A lower bound from overlapping impurity models for a C₁₁H₁₁ radical with one square in the Hubbard model

The molecule is C₁₁H₁₁, with the SMILES [CH2]C1=CC(C(=C)C=CC=C)=C1. Its 11 carbons, numbered in that order, have one π orbital each, and the 11 bonds are 1–2–3–4–5–6, 7–8–9–10, 2–11, 4–11 and 5–7. The Hamiltonian is H = −t Σ hᵢⱼ + U Σ nᵢ↑nᵢ↓, where hᵢⱼ = Σσ (c†ᵢσ cⱼσ + h.c.) hops along a bond. Here t = 1 and U = 4, so energies are in units of t.

We bound E₀, the lowest energy of this finite lattice model with 11 π electrons, by writing H as small impurity models plus free electrons.

Bounds are rounded outwards (lower ones down, upper ones up). Gaps and their percentages come from the printed numbers.

The Hückel levels are ±2.326, ±1.787, ±1.354, ±0.643, ±0.391 and 0, so 11 free electrons leave an open shell, with one in the orbital at 0. The best determinant found gives −4.983 and a Lanczos vector of spin 1/2 over 213,444 determinants gives E₀ ≤ −6.010. The difference, 1.027, serves as the correlation energy.

Let P be the spin-summed density matrix of free electrons at a temperature τ. For τ = 1, the best of seven tried for single atoms, the chemical potential is 0.00 and the occupations, each rounded from its full value, are 1.82, 1.71, 1.59, 1.31, 1.19, 1.00, 0.81, 0.69, 0.41, 0.29 and 0.18. In P, atom i is tied to just one other orbital, its bath fᵢ ∝ Σ Pᵢⱼcⱼ over j ≠ i. Since 4n↑n↓ = 2(n − 1)² + 2(n − 1), we take from H, for each atom, the two-orbital piece 2(nᵢ − 1)² − vΣσ(c†ᵢσfᵢσ + h.c.), with fᵢ normalized. What remains has no interaction, and the lowest energies of all the parts add up to a lower bound, although the fᵢ overlap. A piece's lowest energy is 1 − √(1 + 4v²). Below, fᵢ is row i of 100P, rounded and without its smallest entries, for the first of the equivalent atoms; v is tuned; and the slack is the piece's mean in the symmetry-averaged trial state less its bound.

atoms | fᵢ ∝ | v | energy ≥ | slack
1 | 41c₂ − 5c₄ | 0.41 | −0.2933 | 0.064
2 | 41c₁ + 36c₃ + 36c₁₁ − 4c₅ | 0.77 | −0.8362 | 0.155
3, 11 | 36c₂ + 36c₄ − 2c₆ − 2c₇ | 0.45 | −0.3454 | 0.162
4 | 36c₃ + 36c₅ + 36c₁₁ − 5c₁ − 2c₈ | 0.69 | −0.7043 | 0.179
5 | 41c₆ + 38c₇ + 36c₄ − 4c₂ − 2c₉ | 0.81 | −0.9038 | 0.162
6 | 41c₅ − 3c₈ − 2c₃ − 2c₁₁ | 0.41 | −0.2933 | 0.072
7 | 41c₈ + 38c₅ − 3c₁₀ − 2c₃ − 2c₁₁ | 0.58 | −0.5316 | 0.122
8 | 41c₇ + 40c₉ − 3c₆ − 2c₄ | 0.59 | −0.5468 | 0.120
9 | 43c₁₀ + 40c₈ − 2c₅ | 0.72 | −0.7532 | 0.110
10 | 43c₉ − 3c₇ | 0.41 | −0.2933 | 0.044

The 11 pieces add up to at least −5.8466. H's one-body matrix less theirs has eigenvalues e = ±0.6139, ±0.2478, ±0.0568, ±0.0035, ±0.0009 and 0, and the remainder is Σ e(n − 1) over those orbitals. With 11 electrons Σ e(n − 1) is at least −1.846, so E₀ ≥ −1.846 − 5.8466 = −7.6926. The 11 pieces' slacks add up to 1.352, which is 80% of the 1.6826 between this and the upper bound.

With P unrounded, τ sets how far the baths reach. A piece can also be a bond with its baths (orthogonalized to it and each other), any one-body terms and tuned shares of U. Each bound is found and verified in about 0.1 s for atoms and 0.6 s for bonds, and gaps are shares of the correlation energy.

τ | neighbours' share of Σ Pᵢⱼ², i ≠ j | E₀ ≥ from 11 atoms | gap | E₀ ≥ from 11 bonds | gap
0.1 | 85% | −8.583 | 251% | −6.959 | 92%
0.2 | 89% | −8.345 | 227% | −6.946 | 91%
0.3 | 93% | −8.114 | 205% | −6.879 | 85%
0.5 | 97% | −7.828 | 177% | −6.691 | 66%
0.7 | 98% | −7.716 | 166% | −6.546 | 52%
1 | 99% | −7.689 | 163% | −6.457 | 44%
2 | 99.9% | −7.762 | 171% | −6.522 | 50%

At τ = 1, the 14 connected triples with their baths (up to six orbitals, 22 s) give E₀ ≥ −6.216, a gap of 20%. Without baths, the bounds and gaps are −13.001 (681%) for atoms, −10.244 (412%) for bonds, −7.917 (186%) for triples and −6.654 (63%) for connected sets of four. At best, −6.216 ≤ E₀ ≤ −6.010. At other U, the best of those temperatures give:

U | best determinant | E₀ ≤ | τ | E₀ ≥ from atoms | gap | τ | E₀ ≥ from bonds | gap
0.5 | −11.690 | −11.746 | 0.1 | −11.945 | 355% | 0.1 | −11.812 | 118%
1 | −10.387 | −10.608 | 0.2 | −11.095 | 220% | 0.1 | −10.780 | 78%
2 | −7.968 | −8.675 | 0.5 | −9.756 | 153% | 0.7 | −9.017 | 48%
8 | −2.680 | −3.502 | 2 | −4.987 | 181% | 2 | −3.857 | 43%